One qubit and two modes with anisotropic and transverse coupling

With Pauli matrices X, Y, Z and untruncated oscillators a and b, in units of a's quantum,
H = 0.25Z + a†a + 1.5b†b + [(0.4X + 0.2iY)a† + h.c.] + X(b + b†).
Bound the ground energy E from below, by sums of squares and by constraints on the ground state's moments.

Bounds are rounded outwards (lower ones down, upper ones up). Gaps and percentages come from the printed numbers, unless stated otherwise.

H is real and commutes with Z(−1)^(a†a + b†b). A Ritz state with up to 10 quanta gives E ≤ −0.98098304, which is S ≈ 0.731 below the uncoupled level at −0.250. Dropping the squares A†A with A = 0.4X + 0.2iY + a and 1.5A†A with A = (2/3)X + b leaves −13/15 + 0.41Z, so E ≥ −1.2767, a gap of 0.40 S.

Any other squares A†A may be dropped too, if what remains acts on the qubit alone. Letting A combine a, a†, b, b† and qubit operators of the same symmetry gives −1.0647, closing 72% of that gap. Further terms in A, the best pair first:
Zb and Zb†: −1.0099, 90% closed (in their place, the pair with Za would reach about −1.0243).
Za and Za†: −0.9957, 95% closed.

Rounded, such a certificate is H = R + Σ Qᵢⱼvᵢ†vⱼ, with Q positive semidefinite and given by its lower triangle:
v = (X, iY, a, a†, b, b†, Za, Za†, Zb, Zb†),
Q = [0.462; −0.162, 0.462; 0.152, 0.046, 0.485; 0.048, −0.054, 0, 0.015; 0.45, −0.045, −0.017, 0.011, 0.725; 0.05, −0.045, −0.011, 0.017, 0, 0.025; 0.046, 0.152, 0.014, 0, 0.017, 0.022, 0.485; −0.054, 0.048, 0, −0.014, −0.022, −0.017, 0, 0.015; −0.045, 0.45, 0.017, −0.022, 0.024, 0, −0.017, 0.011, 0.725; −0.045, 0.05, 0.022, −0.017, 0, −0.024, −0.011, 0.017, 0, 0.025].
Expanding reproduces H's terms with oscillators, for example:
Xa: 0.152 + 0.048 + 0.152 + 0.048 = 0.4
iYa: −0.046 − 0.054 − 0.046 − 0.054 = −0.2
Xb: 0.45 + 0.05 + 0.45 + 0.05 = 1
a†a: 0.485 + 0.015 + 0.485 + 0.015 = 1
b†b: 0.725 + 0.025 + 0.725 + 0.025 = 1.5
iYb: 0.045 − 0.045 + 0.045 − 0.045 = 0
ab: −0.011 + 0.011 − 0.011 + 0.011 = 0
b†a: −0.017 + 0.017 − 0.017 + 0.017 = 0
Za†a: 2·0.014 − 2·0.014 = 0
Zab: 0.022 − 0.022 − 0.022 + 0.022 = 0
What remains is R = −1.004 + 0.002Z, whose lowest eigenvalue gives E ≥ −1.006. This short version closes 92% of the first gap.

Allowing every A that is linear in the oscillators is the same as minimizing ⟨H⟩ over moments of degree 2 with all ⟨A†A⟩ ≥ 0, and gives −0.9957. An eigenstate also has ⟨[H, O]⟩ = 0, which that optimum violates. Of the most violated cases, these four gain most, with shares from unrounded bounds:
[H, Xb] = −1 − 1.5Xb + 0.5iYb − 0.4(Zab − Za†b) has the mean 0.053. Imposed alone, it closes 11% of what is left.
[H, Xa] = −0.4 + 0.2Z − Xa + 0.5iYa − 0.4(Za² − Za†a) has the mean 0.033. Imposed alone, it closes 4.2% of what is left.
[H, iYb] = −Z + 0.5Xb − 1.5iYb − 0.8(Zab + Za†b) − 2(Zb² + Zb†b) has the mean 0.053. Imposed alone, it closes 1.4% of what is left.
[H, iYa] = 0.2 − 0.4Z + 0.5Xa − iYa − 0.8(Za² + Za†a) − 2(Zab + Zb†a) has the mean 0.032. Imposed alone, it closes under 1% of what is left.
A ground state has ⟨O†[H, O]⟩ ≥ 0 as well, since O cannot lower its energy. The cases that limit the fourth moments are
O = a²: ⟨0.8Xa†²a + 0.4iYa†²a + 2a†²a²⟩ ≤ 0.
O = ab: ⟨Xa†b†a + 0.4Xa†b†b + 0.2iYa†b†b + 2.5a†b†ab⟩ ≤ 0.
O = b²: ⟨2Xb†²b + 3b†²b²⟩ ≤ 0.

In the table O runs over the products whose commutator fits the degree, and ⟨Oᵢ†[H, Oⱼ]⟩ is a positive matrix.
constraints | moments | lower bound | gap/S | time
degree 2: squares | 17 | −0.9957 | 0.020 | 10 ms
and [H, O] | 17 | −0.9917 | 0.015 | 10 ms
and O†[H, O] | 17 | −0.9917 | 0.015 | 20 ms
degree 4: squares alone | 75 | −0.9957 | 0.020 | 40 ms
and O†[H, O] for O = a², ab, b² | 75 | −0.98141 | 5.8e-4 | 20 ms
and [H, O] | 75 | −0.98124 | 3.5e-4 | 20 ms
and O†[H, O] | 75 | −0.98098366 | 8.5e-7 | 60 ms
Squares of degree 4 alone gain nothing, as their quartic terms cannot cancel. The solver's residuals are bounded with the ground state's ‖aᵏψ‖ ≤ 0.6ᵏ and ‖bᵏψ‖ ≤ (2/3)ᵏ, which follow from taking those powers for O. Maximizing ⟨H⟩ under the last row's constraints gives E ≤ −0.9745 with no trial state.

With ⟨H⟩ held below the Ritz bound, the sixth row encloses these moments of the equal mixture of ground states:
moment | first row's optimum (uncertified) | proved
⟨Z⟩ | −0.463 | [−0.456, −0.454]
⟨Xa⟩ | −0.387 | [−0.3653, −0.3650]
⟨iYa⟩ | 0.185 | [0.1746, 0.1752]
⟨Xb⟩ | −0.578 | [−0.5556, −0.5552]
⟨a²⟩ | 0.118 | [0.1109, 0.1112]
⟨a†a⟩ | 0.151 | [0.1346, 0.1350]
⟨b†b⟩ | 0.339 | [0.3136, 0.3140]